The saturation field of the spin-(3/2, ½, ½, 3/2) Heisenberg orthogonal-dimer chain

Each cell n ∈ ℤ has spins aₙ, bₙ, cₙ and dₙ of lengths 3/2, ½, ½ and 3/2 (ħ = 1), and

H = H₀ − h Sᶻ_total, with H₀ = Σₙ [−aₙ·bₙ − aₙ·cₙ − bₙ·dₙ − cₙ·dₙ + bₙ·cₙ + dₙ·aₙ₊₁].

Bracket h_sat, the least h at which the polarized state is a ground state.

Bounds are rounded outwards (lower ones down, upper ones up), but values after ≈ are rounded to the nearest.

The polarized state has ⟨H₀⟩ = −4 × 3/4 + 1/4 + 9/4 = −0.5 per cell. A magnon (one spin lowered by a step) of momentum k costs an eigenvalue of h + T, where the Hermitian matrix T has

T_aa = −0.5, T_bb = 2.5, T_cc = 2.5, T_dd = −0.5, T_ab = −0.5√3, T_ac = −0.5√3, T_ad = 1.5 e^(−ik), T_bc = 0.5, T_bd = −0.5√3, T_cd = −0.5√3.

With u = cos k, det(h + T) = (h + 2)(h³ + 2h² − 8h + 4.5u − 4.5). This is h(h + 4)(h − 2)(h + 2) at k = 0 and (h + 1)(h + 2)(h² + h − 9) at k = π. Over all k, the largest root in h occurs at k = π. Below it a magnon lowers the energy, so h_sat ≥ h₁ = (−1 + √37)/2 ≈ 2.54138.

For each spin let ν = s − Sᶻ and β = S⁺/√(2s). Then, summing the quadratic form over sites, H = const + β†(h + T)β + V, with

V = Σₙ [−ν(aₙ)ν(bₙ) − ν(aₙ)ν(cₙ) − ν(bₙ)ν(dₙ) − ν(cₙ)ν(dₙ) + ν(bₙ)ν(cₙ) + ν(dₙ)ν(aₙ₊₁) + (h − 0.5) ν(aₙ)(ν(aₙ) − 1)/3 + (h − 0.5) ν(dₙ)(ν(dₙ) − 1)/3].

Magnons attract through ν(aₙ)ν(bₙ), ν(aₙ)ν(cₙ), ν(bₙ)ν(dₙ) and ν(cₙ)ν(dₙ), so h₁ might not suffice.

From above, H is the sum of the translates of

K = −a₁·b₁ − a₁·c₁ − b₁·d₁ − c₁·d₁ + b₁·c₁ + d₁·a₂ − h[(1/2) (aᶻ₁ + aᶻ₂) + bᶻ₁ + cᶻ₁ + dᶻ₁],

whose polarized state lies below all its states with 1, 2, 3 and 4 magnons beyond h ≈ 4.2685, 3.768, 3.345 and 2.311 respectively (no larger number needs more than the highest of these), so h_sat ≤ 4.269. Adding to K the best terms that cancel between translates gives 2.54139.

So 2.54138 ≤ h_sat ≤ 2.54139, which is within 0.00001 of h₁. The upper bound comes from K with the best terms added, by a separate certificate that is not printed.

With coupling g on bₙ·cₙ + dₙ·aₙ₊₁, the cluster c₁…a₃ confirms each h₁ as h_sat to 0.00001:

g | h₁ | reached at
0.25 | (−13 + √313)/8 ≈ 0.5865 | k = π
0.5 | (−5 + √97)/4 ≈ 1.2122 | k = π
1.5 | (1 + √217)/4 ≈ 3.9327 | k = π
2 | 1 + √19 ≈ 5.3589 | k = π
3 | (5 + √133)/2 ≈ 8.2663 | k = π